A moment bootstrap for the Hubbard model on a two-dimensional net with four-rings, 14-rings and four sites per cell at n = 1

Spin-½ electrons move on an infinite two-dimensional lattice with sites A, B, C and D in each cell. Each cell's bonds, with the far end's cell offset in brackets, are of five types:
  α: A–D
  β: B–C
  γ: C–D
  δ: B–B(0,1)
  ζ: A–D(1,1), D–A(1,1)
Coordination numbers are 3 for A and B, 2 for C, and 4 for D.

  H = −Σ_bonds t T_ij + Σ_sites (U/2) q_i²,

with T_ij = Σ_σ (c†_iσ c_jσ + h.c.) and q_i = n_i − 1. Here t = 1 and U = 12. There is n = 1 electron per site, and e is the ground-state energy per site. Which families of operators raise the lower bound on e most?

Bounds on e are rounded outwards (lower ones down, upper ones up). Gaps and percentages come from the rounded bounds.

For any operators O_a, the matrix ⟨O_a† O_b⟩ is positive semidefinite. The expectation values (moments) of a ground state averaged over the symmetries of H, particle–hole included, obey this. So the least energy of all symmetric moments that do, and that have the given density, is a lower bound, which a sum of squares certifies. Sites are named by position, so B10 is site B of cell (1,0). The equations of motion
  [c↑(A11), H] = −[c↑(D00) + c↑(D11) + c↑(D22)] + 12(n↓(A11) − ½) c↑(A11),
  [c↑(B01), H] = −[c↑(B00) + c↑(C01) + c↑(B02)] + 12(n↓(B01) − ½) c↑(B01),
  [c↑(C00), H] = −[c↑(B00) + c↑(D00)] + 12(n↓(C00) − ½) c↑(C00)
suggest which O to try.

Positive density matrices on single bonds, kept throughout, give e ≥ −1.2427. At that optimum the amplitudes g = ⟨c†_i↑ c_j↑⟩ around site D have Σg² = 4 × 0.3536² ≈ 0.500, above Pauli's limit ⟨n↑⟩(1 − ⟨n↑⟩) = 0.500 × 0.500 ≈ 0.250. Operators are taken from windows: those of radius 0 to 3, counted in bonds, around the site C00 hold 1, 3, 8 and 16 sites. Taking as O every c_i and c†_i in the largest window gives −1.0810. That optimum has Σg² = 3 × 0.241² + 0.253² ≈ 0.238. The site is empty, spin up, spin down or doubly occupied with probabilities 0.0346, 0.4654, 0.4654 and 0.0346, for which Cauchy–Schwarz allows 0.4654(√0.0346 + √0.0346)² ≈ 0.064, so no state has these moments. Adding b_iσ = (2n_i,−σ − 1)c_iσ gives −0.4406. With windows of radius 0, 1, 2 and 3 this bound is −1.2427, −1.0535, −0.5428 and −0.4406.

Upper bounds come from trial states. Uncorrelated sites, filled at random so as to minimize just the on-site terms, have energy 0. A Hartree–Fock state in a doubled cell (local spins up to 0.49, hardly any net spin) gives e ≤ −0.2451. Separate strips holding 5/6 of the bonds, in matrix-product states of bond dimension 120, give e ≤ −0.2598. A gap is the distance from a lower bound to −0.2598, relative to the energy 0.2598 gained over the uncorrelated sites.

Each round now tries every remaining family and keeps the best. One-site operators fill the window of radius 3, and the others that of radius 2, which has 7 bonds. Here a pair i, j is a bond; a triple i, j, k is any three connected sites; l is two bonds from i; S is the spin. Adjoints and all spin components are included. The 4-site ρ is the density matrix of the sites A00 B00 C00 D00, A00 D00 A11 D11 and B00 C00 D00 B01. A ground state also has ⟨[H, O]⟩ = 0, which is tried for number-conserving O of low degree whose equation needs no new moments. Trials above a size limit were skipped. Each entry is the rise of the rounded lower bound, in percent of the distance 0.1808 from −0.4406 to the upper bound, and 0 stands for anything under 0.05.
family | new moments at first | round 1 | round 2 | round 3 | round 4 | round 5
{n_i, n_i², S_i, c†_i c_j} | 205 | 0 | 0 | 0.1 | 0 | not tried
{c_i c_i, c_i c_j} | 64 | 0 | 0 | 0 | 0 | 0
q_i c_j | 111 | 10.2 | 0.4 | 0.3 | 0.2 | not tried
S_i c_j | 121 | 38.2 | kept | kept | kept | kept
c†_i c_j c_j | 106 | 1.2 | 0.2 | 0.2 | 0.1 | not tried
S_i S_j | 29 | 0 | 0 | 0 | 0 | 0
{c†_i b_j, b†_i b_j} | 154 | 0 | 0 | 0 | 0 | not tried
S_i b_j | 121 | 35.8 | 9.2 | 6.4 | kept | kept
c†_i c_j c_k | 474 | 3.0 | 5.1 | 1.5 | 0.7 | kept
c†_i c_l | 91 | 0 | 0 | 0 | 0 | 0
q_i c_l | 137 | 0.1 | 0.2 | 0.1 | 0.1 | not tried
S_i c_l | 157 | 5.6 | 11.2 | kept | kept | kept
4-site ρ | 1126 | 6.9 | 3.8 | 1.2 | not tried | not tried
⟨[H, O]⟩ = 0 | 0 | 0 | 0.1 | 1.0 | 0.7 | 1.7
Most of what S_i b_j offered in round 1 is also supplied by S_i c_j. Most of what q_i c_j offered in round 1 is also supplied by S_i c_j.

In the ladder each row adds to those above it. The last columns are some uncertified means at one optimum. Sums and limits use their unrounded values.
added | moments | largest matrix | seconds for this solve alone | lower bound | gap | T_ij on α | T_ij on β | T_ij on γ | T_ij on δ | T_ij on ζ | Σg² | its Cauchy–Schwarz limit
bonds only | 34 | 4 | <0.1 | −1.2427 | 378% | 1.414 | 1.414 | 1.414 | 1.414 | 1.414 | 0.500 | 0.125
c_i | 50 | 16 | <0.1 | −1.0810 | 316% | 0.964 | 1.052 | 1.013 | 1.052 | 0.964 | 0.238 | 0.064
b_i | 105 | 32 | <0.1 | −0.4406 | 70% | 0.490 | 0.562 | 0.547 | 0.539 | 0.517 | 0.067 | 0.070
S_i c_j | 226 | 46 | 0.1 | −0.3716 | 43% | 0.447 | 0.531 | 0.490 | 0.455 | 0.479 | 0.056 | 0.075
S_i c_l | 428 | 66 | 0.3 | −0.3514 | 35% | 0.400 | 0.512 | 0.457 | 0.444 | 0.454 | 0.049 | 0.070
S_i b_j | 649 | 80 | 0.5 | −0.3399 | 31% | 0.401 | 0.516 | 0.430 | 0.415 | 0.450 | 0.047 | 0.067
c†_i c_j c_k | 1552 | 140 | 4 | −0.3387 | 30% | 0.400 | 0.510 | 0.427 | 0.412 | 0.450 | 0.047 | 0.067
⟨[H, O]⟩ = 0 | 1552 | 140 | 4 | −0.3357 | 29% | 0.387 | 0.516 | 0.415 | 0.407 | 0.420 | 0.042 | 0.062
A spin with four neighbours has Σ_j S_i·S_j ≥ −1.5. In the row 'S_i c_j', site D holds a spin with probability 0.918, which allows −1.377, yet the sum is −1.393. The later rows respect this to 0.01 at that site.

From the bound −0.3357 after round 5, leaving out c_i costs 0.1134; b_i costs 0.1111; S_i c_j costs 0.0140; S_i c_l costs 0.0103; S_i b_j costs 0.0083; c†_i c_j c_k costs 0.0030; ⟨[H, O]⟩ = 0 costs 0.0030.

The gap 0.0759 of the best bound splits among the terms of H by the difference of their uncertified means:
term | coefficient per site | mean in the bound | in the best trial state | part of the gap
q_i² on A | 1.5 | 0.04380 | 0.04416 | 0.001
q_i² on B | 1.5 | 0.05489 | 0.02442 | −0.046
q_i² on C | 1.5 | 0.03889 | 0.03623 | −0.004
q_i² on D | 1.5 | 0.06617 | 0.05518 | −0.016
T_ij on α bonds | −0.25 | 0.38746 | 0.38214 | 0.001
T_ij on β bonds | −0.25 | 0.51559 | 0.59411 | −0.020
T_ij on γ bonds | −0.25 | 0.41469 | 0.30067 | 0.029
T_ij on δ bonds | −0.25 | 0.40749 | 0.00000 | 0.102
T_ij on ζ bonds | −0.5 | 0.41992 | 0.36127 | 0.029

Result: −0.3357 ≤ e ≤ −0.2598, a gap of 29%. The best mean-field energy found, −0.2451, is too high by 0.0147 to 0.0906.